The quantum defect of the 1s ns series around a charge 3 with an inner particle of mass 3 and charge −1

In atomic units and in the continuum, with a fixed centre, H = p₁²/6 + p₂²/2 − 3/r₁ − 3/r₂ + 1/r₁₂. Write its levels with L = 0 and even parity as −27/2 + εₙ, for n = 1, 2, …, and bound εₙ.

Final and intermediate bounds are rounded outwards (lower ones down, upper ones up), with their coefficients rounded in the safe direction. Gaps come from the printed bounds.

1. Projection. Let P put particle 1 in e^(−9r), at −27/2. States orthogonal to P lie above −27/8 − 9/2 = −63/8 even without repulsion. As ⟨r₁²⟩ = 1/27 ≤ 0.193², Pr₁₂P ≤ √(r² + 0.193²)P, with r = r₂. By Cauchy–Schwarz 1/r₁₂ ≥ P(Pr₁₂P)⁻¹P, so the εₙ lie above the s levels of V = −3/r + 1/√(r² + 0.193²).

2. Tangents. With y = r/0.193, the repulsion is 0.193f(y)/r², where f = y²/√(1 + y²). Its slope y(y² + 2)/(1 + y²)^(3/2) rises until y = √2 and then stays above 1, so f lies above its tangents of slope at most 1, whose coefficients are rounded down here. Each gives a Coulomb potential with a 1/r² term, which is solved by lowering ℓ and n by some δ. The rows include the best of six tangents tried.
At y = 5/12, the line 0.712y − 0.137 gives V ≥ −2.288/r − 0.0265/r², δ = 0.5 − √(0.5² − 0.053) ≤ 0.0562 and ε₁ ≥ −2.288²/(2·0.9438²) = −3200/1089 ≥ −2.939.
At y = 8/15, the line 0.836y − 0.196 gives V ≥ −2.164/r − 0.0379/r², δ = 0.5 − √(0.5² − 0.0758) ≤ 0.0827 and ε₁ ≥ −2.164²/(2·0.9173²) ≥ −2.783.
At y = 3/4, the line 0.984y − 0.288 gives V ≥ −2.016/r − 0.0556/r², δ = 0.5 − √(0.5² − 0.1112) ≤ 0.128 and ε₁ ≥ −2.016²/(2·0.872²) ≥ −2.673.
At y² = (√5 − 1)/2, the line y − 0.301 gives V ≥ −2/r − 0.0581/r², δ = 0.5 − √(0.5² − 0.1162) ≤ 0.135 and ε₁ ≥ −2²/(2·0.865²) ≥ −2.673.

3. Trial states. The cloud of e^(−9r) has the potential 1/r − (9 + 1/r)e^(−18r) < 1/r. So outer orbitals of charge 2 give εₙ ≤ −2/n², by min–max. For e^(−2r) the exponential term takes off a further (2/11)³·(9 + 11) ≥ 0.12, so ε₁ ≤ −2 − 0.12 = −2.12.

Result: −2.673 ≤ ε₁ ≤ −2.12. Relative to the fully screened binding energy, 2, the gaps are 40.95% (slope 0.712), 33.15% (slope 0.836), 27.65% (slope 0.984) and 27.65% (slope 1). Higher up, with the best of these lines each time:
−0.576 ≤ −2²/(2·1.865²) ≤ ε₂ ≤ −1/2 = −0.5
−0.244 ≤ −2²/(2·2.865²) ≤ ε₃ ≤ −2/9 ≤ −0.222
−0.0846 ≤ −2²/(2·4.865²) ≤ ε₅ ≤ −2/25 = −0.08
−0.005069 ≤ −2²/(2·19.865²) ≤ ε₂₀ ≤ −1/200 = −0.005
Every member's quantum defect lies between 0 and 0.135.